Bounds on the magnetization curve of the spin-1/2 Heisenberg antiferromagnet on a 3/8-depleted square lattice, J = (1/3, 1, 3/4)

Spins 1/2 sit on an infinite square lattice with 3/8 of its sites removed. Its 2D cell has five sites (A, B, C, D1, D2), and B(−1,0) is B shifted by (−1,0) cells. Each cell's six bonds form three symmetry classes:
class 1, J₁ = 1/3: A–B, A–B(−1,0) (making chains)
class 2, J₂ = 1: C–D1, C–D2(0,1) (making three-site paths)
class 3, J₃ = 3/4: A–D1, A–D2 (making three-site paths)
H = Σ J Sᵢ·Sⱼ − h Σ Sᶻᵢ counts each bond once, with ħ = 1. Bound the ground-state energy per site e at every h ≥ 0, and the field h* at which all spins become polarized.

Decimal bounds and ranges are rounded outwards (lower ends down, upper ends up). Gaps and the trial energy's size come from the rounded bounds.

Let c₁, c₂, c₃ be the mean of ⟨S·S⟩ over each class, and m that of ⟨Sᶻ⟩, which by site letter is m = (1/5)m(A) + (1/5)m(B) + (1/5)m(C) + (2/5)m(D). Then e = (2/15)c₁ + (2/5)c₂ + (3/10)c₃ − hm. A piece with total spin T has Tᶻ ≤ T, so any rising line under its levels, plotted against T, is an operator inequality in Tᶻ. Averaged over the piece's symmetry copies, it holds for these means in any state. S₁, S₂, … are a piece's spins as listed, and a sum of spins shares its letter with its quantum number.

The bond A–B has levels −3/4, 1/4 at T = 0, 1, so c₁ ≥ max[−3/4, m(A) + m(B) − 3/4].
The bond C–D1 likewise gives c₂ ≥ max[−3/4, m(C) + m(D) − 3/4].
The bond A–D1 likewise gives c₃ ≥ max[−3/4, m(A) + m(D) − 3/4].
(a) On the three-arm star {A, B, D1, D2}, K = S₂+S₃+S₄ and T = S₁+K give S₁·K = (1/2)T(T+1) − (1/2)K(K+1) − 3/8. Its lowest level for each T is −3/4, −5/4, 3/4 at T = 0, 1, 2, and Tᶻ averages to m(A) + m(B) + 2m(D). So
  c₁ + 2c₃ ≥ max[−5/4, 2m(A) + 2m(B) + 4m(D) − 13/4].
(b) On the two-arm star {C, D1, D2(0,1)}, K = S₂+S₃ and T = S₁+K give S₁·K = (1/2)T(T+1) − (1/2)K(K+1) − 3/8. Its lowest level for each T is −1, 1/2 at T = 1/2, 3/2, and Tᶻ averages to m(C) + 2m(D). So
  2c₂ ≥ max[−1, (3/2)m(C) + 3m(D) − 7/4].
(c) The two-arm star {A, B, B(−1,0)} has the levels of (b), and Tᶻ averages to m(A) + 2m(B). So
  2c₁ ≥ max[−1, (3/2)m(A) + 3m(B) − 7/4].

Minimizing e under these, with c₁ ≤ 1/4, c₂ ≤ 1/4, c₃ ≤ 1/4, |m(A)| ≤ 1/2, |m(B)| ≤ 1/2, |m(C)| ≤ 1/2 and |m(D)| ≤ 1/2, gives a broken line:
h | optimal c₁, c₂, c₃ | optimal m(A), m(B), m(C), m(D) | e ≥
0 to 1/6 | 1/4, −1/2, −3/4 | 1/4, 1/2, 1/2, −1/4 | −47/120 − (3/20)h
1/6 to 133/72 | −7/44, −1/2, −6/11 | −1/22, 1/2, 0, 1/4 | −127/330 − (21/110)h
133/72 to 77/40 | −5/28, −11/28, −15/28 | −1/14, 1/2, 1/14, 2/7 | −41/120 − (3/14)h
above 77/40 | 1/4, 1/4, 1/4 | 1/2, 1/2, 1/2, 1/2 | 5/24 − (1/2)h
As e is concave in h, and its slope is at least −1/2, only the corners need proof, each by a positive combination of the inequalities:
  h = 0: e = (1/30)c₃ + (2/15)(c₁ + 2c₃) + (2/5)c₂ ≥ −1/40 − 1/6 − 1/5 = −47/120
  h = 1/6: e = (1/30)(−m(B)) + (1/30)(c₂ − m(C) − m(D)) + (1/30)(c₃ − m(A) − m(D)) + (2/15)(c₁ + 2c₃) + (11/30)c₂ ≥ −1/60 − 1/40 − 1/40 − 1/6 − 11/60 = −5/12
  h = 133/72: e = (67/360)(−m(B)) + (5/18)(c₂ − m(C) − m(D)) + (5/18)(c₃ − m(A) − m(D)) + (1/90)(c₁ + 2c₃) + (11/360)(4c₂ − 3m(C) − 6m(D)) + (11/360)(4c₁ − 3m(A) − 6m(B)) ≥ −67/720 − 5/24 − 5/24 − 1/72 − 77/720 − 77/720 = −59/80
  h = 77/40: e = (7/40)(−m(B)) + (17/50)(c₂ − m(C) − m(D)) + (13/50)(c₃ − m(A) − m(D)) + (1/50)(c₁ + 2c₃ − 2m(A) − 2m(B) − 4m(D)) + (3/200)(4c₂ − 3m(C) − 6m(D)) + (17/600)(4c₁ − 3m(A) − 6m(B)) ≥ −7/80 − 51/200 − 39/200 − 13/200 − 21/400 − 119/1200 = −181/240

Trial states give upper bounds. In the cone state the spins have azimuth 0° at A, 180° at B, 0° at C, 180° at D1, 180° at D2 in every cell, and one polar angle θ. So e ≤ −(5/24) sin²θ + (5/24) cos²θ − (1/2)h cos θ, which is least at cos θ = (3/5)h, up to 1.
State 1 has A and C down and the rest up: c₁ = −1/4, c₂ = −1/4, c₃ = −1/4 and m = 1/10, so e ≤ −5/24 − (1/10)h.
State 2 has all spins up: c₁ = 1/4, c₂ = 1/4, c₃ = 1/4 and m = 1/2, so e ≤ 5/24 − (1/2)h.

The pieces are added one at a time below. Gaps are relative to 0.208, the size of the trial energy at h = 0. The last column is what the inequalities allow once e is at most the trial energy, before that is rounded.
h | e ≥ from bonds | with (a) | with (b) | with (c) | e ≤ | gap | m over its saturated value
0 | −0.625 | −0.492 | −0.392 | −0.392 | −0.208 (state 1) | 88% | ≤ 0.57
0.5 | −0.675 | −0.559 | −0.484 | −0.481 | −0.258 (state 1) | 107% | ≤ 0.70
1 | −0.725 | −0.634 | −0.584 | −0.576 | −0.358 (cone) | 105% | ≤ 0.86
1.5 | −0.775 | −0.709 | −0.684 | −0.672 | −0.545 (cone) | 61% | 0.20 to 0.99

Above h = 77/40 the lower bound equals the polarized state's energy, so h* ≤ 77/40. The cone is lower than that state up to h = 5/3. Small tilts εu, with u = 6, −1, 7, −6, −6 on A, B, C, D1, D2, do better. As Σ(uᵢ − uⱼ)² is 98, 338 and 288 by class, they change a cell's energy by ε²/2 times hΣSᵢuᵢ² − ΣJSᵢSⱼ(uᵢ − uⱼ)² = 79h − 440/3, which is negative for h < 440/237. So 1.856 ≤ h* ≤ 1.925.